Casimir bounds for a Heisenberg magnet on an infinite decorated chain of four sites per cell

Site i has spin sᵢ and spin vector Sᵢ (ħ = 1). H is the sum of h over all shifts of the site numbers by multiples of 4. Enclose the ground-state energy per cell, e₀, for
  (a) h = 2S₁·S₂ + S₂·S₄ + 2S₃·S₄ + S₃·S₈ + 3S₄·S₆ + S₄·S₇ + S₄·S₈, with spin 3/2 on sites 1, 2 and 3; 1/2 on site 4
  (b) h = 3S₁·S₂ + 3S₂·S₄ + 4S₃·S₄ + 3S₃·S₈ + 4S₄·S₆ + S₄·S₇ + 3S₄·S₈, with all spins 1/2
  (c) h = −S₁·S₂ + S₂·S₄ + S₃·S₄ + 2S₃·S₈ + S₄·S₆ + 2S₄·S₇ − S₄·S₈, with all spins 3/2

(a) Giving each term its own lowest eigenvalue, e₀ ≥ −73/4. Larger blocks can do better, and the addition of angular momenta solves some of them. Translates of a term count as the same term.

If the spins of two groups of sites add up to p ≥ q, the scalar product of their spin vectors is at least −q(p + 1). Allowing stars (a site with some of its neighbours), write h as the sum of the left sides in
  S₃·S₄ ≥ −(1/2)·(5/2) = −5/4
  2S₆·(S₄ + S₅) ≥ −2·(3/2)·3 = −9
  (1/2)S₈·(S₃ + S₆ + S₇ + S₁₀ + S₁₁) ≥ −(1/2)·(1/2)·(17/2) = −17/8
  (1/2)S₈·(S₃ + S₄ + S₆ + S₇ + S₁₀ + S₁₁ + S₁₂) ≥ −(1/2)·(1/2)·(19/2) = −19/8
The shared terms add up: 1 + 1/2 + 1/2 = 2 for S₃·S₄; 2 + 1/2 + 1/2 = 3 for S₄·S₆; 1/2 + 1/2 = 1 for S₃·S₈, S₂·S₄, S₄·S₇; (1/2)·2 = 1 for S₄·S₈. So e₀ ≥ −59/4 = −14.75. Allowing fully connected groups gains nothing. Allowing bipartite blocks (two groups with every bond between them) gains nothing.

For an upper bound, take the state, repeated every four sites, with
  S₄ + S₅ (spin 2) and S₆ coupled to spin 1/2 up, with scalar product −9/2 and ⟨S₄ᶻ⟩ = 1/4, ⟨S₅ᶻ⟩ = 3/4, ⟨S₆ᶻ⟩ = −1/2
  S₃ᶻ = −3/2
In a group of sites at its largest spin p, Sᵢ acts as sᵢ/p times the group's spin, and an inner bond gives sᵢsⱼ. The moments follow from a rule: if spins p and q are coupled to total spin S with Sᶻ = S, the first has the mean z component [S(S+1) + p(p+1) − q(q+1)]/(2S + 2). A bond between separate factors of the state gives ⟨Sᵢᶻ⟩⟨Sⱼᶻ⟩. This gives ⟨h⟩ = 2·(−27/8) + (−1/2)·(1/4) + 2·(−3/2)·(1/4) + (−3/2)·(1/4) + 3·(−9/8) + (1/4)·(−3/2) + (1/4)·(1/4) = −187/16 = −11.6875.

Hence −14.75 ≤ e₀ ≤ −11.6875, a gap of 26% of the trial energy's depth below the spectrum's mean (at 0).

(b) Term by term, e₀ ≥ −63/4.

Allowing stars, write h as the sum of the left sides in
  2S₁·S₂ ≥ −2·(1/2)·(3/2) = −3/2
  S₃·S₄ ≥ −(1/2)·(3/2) = −3/4
  S₆·(S₄ + S₅) ≥ −(1/2)·2 = −1
  (3/2)S₈·(S₃ + S₆ + S₇ + S₁₀) ≥ −(3/2)·(1/2)·3 = −9/4
  (1/2)S₈·(S₃ + S₄ + S₆ + S₇ + S₁₀ + S₁₂) ≥ −(1/2)·(1/2)·4 = −1
  S₈·(S₃ + S₄ + S₆ + S₇ + S₁₀ + S₁₁ + S₁₂) ≥ −(1/2)·(9/2) = −9/4
Here 2 + 1 = 3 for S₁·S₂; 1 + 3/2 + 1/2 + 1 = 4 for S₃·S₄, S₄·S₆; 3/2 + 1/2 + 1 = 3 for S₃·S₈, S₂·S₄; (1/2)·2 + 1·2 = 3 for S₄·S₈. So e₀ ≥ −35/4 = −8.75.

Over all pairs of a group with total spin S, Σ Sᵢ·Sⱼ = [S(S+1) − Σ sᵢ(sᵢ+1)]/2. Allowing fully connected groups, write h as the sum of the left sides in
  S₆·(S₄ + S₅) ≥ −1
  2S₆·(S₄ + S₅ + S₈) ≥ −2·(1/2)·(5/2) = −5/2
  (1/2)S₄·(S₂ + S₃ + S₆) ≥ −(1/2)·(1/2)·(5/2) = −5/8
  (1/2)S₈·(S₃ + S₆ + S₇ + S₁₀ + S₁₁) ≥ −(1/2)·(1/2)·(7/2) = −7/8
  (5/2)[S₃·S₄ + S₃·S₈ + S₄·S₈] ≥ (5/2)(3/4 − 3·(3/4))/2 = −15/8
  (1/2)[S₄·S₇ + S₄·S₈ + S₇·S₈] ≥ (1/2)(3/4 − 3·(3/4))/2 = −3/8
Here 1 + 2 + 1/2 + 1/2 = 4 for S₄·S₆; 1 + 2 = 3 for S₁·S₂; 2 + 1/2 + 1/2 = 3 for S₂·S₄; 1/2 + 1/2 + 5/2 + 1/2 = 4 for S₃·S₄; 1/2 + 5/2 = 3 for S₃·S₈; 1/2 + 1/2 = 1 for S₄·S₇; 5/2 + 1/2 = 3 for S₄·S₈. So e₀ ≥ −29/4 = −7.25. Allowing bipartite blocks gains nothing.

For an upper bound, take the state, repeated every four sites, with
  S₄ + S₅ (spin 1) and S₃ + S₆ (spin 1) coupled to spin 0, with scalar product −2
This gives ⟨h⟩ = 3·(−1/2) + 4·(−1/2) + 4·(−1/2) = −11/2 = −5.5.

Hence −7.25 ≤ e₀ ≤ −5.5, a gap of 32% of the trial energy's depth below the spectrum's mean (at 0). A ring of 12 sites gives −6.277 (uncertified).

(c) Term by term, e₀ ≥ −123/4.

Allowing stars, write h as the sum of the left sides in
  −S₁·S₂ ≥ −9/4
  −S₄·S₈ ≥ −9/4
  S₇·(S₄ + S₁₂) ≥ −(3/2)·4 = −6
  S₈·(S₃ + S₆ + S₇ + S₁₀ + S₁₁) ≥ −(3/2)·(17/2) = −51/4
Here 1 + 1 = 2 for S₄·S₇, S₃·S₈. So e₀ ≥ −93/4 = −23.25. Allowing fully connected groups gains nothing. Allowing bipartite blocks gains nothing.

For an upper bound, take the state, repeated every four sites, with
  S₁ᶻ = S₂ᶻ = S₃ᶻ = 3/2, S₄ᶻ = −3/2
This gives ⟨h⟩ = −(3/2)·(3/2) + (3/2)·(−3/2) + (3/2)·(−3/2) + 2·(3/2)·(−3/2) + (−3/2)·(3/2) + 2·(−3/2)·(3/2) − (−3/2)·(−3/2) = −81/4 = −20.25.

Hence −23.25 ≤ e₀ ≤ −20.25, a gap of 15% of the trial energy's depth below the spectrum's mean (at 0).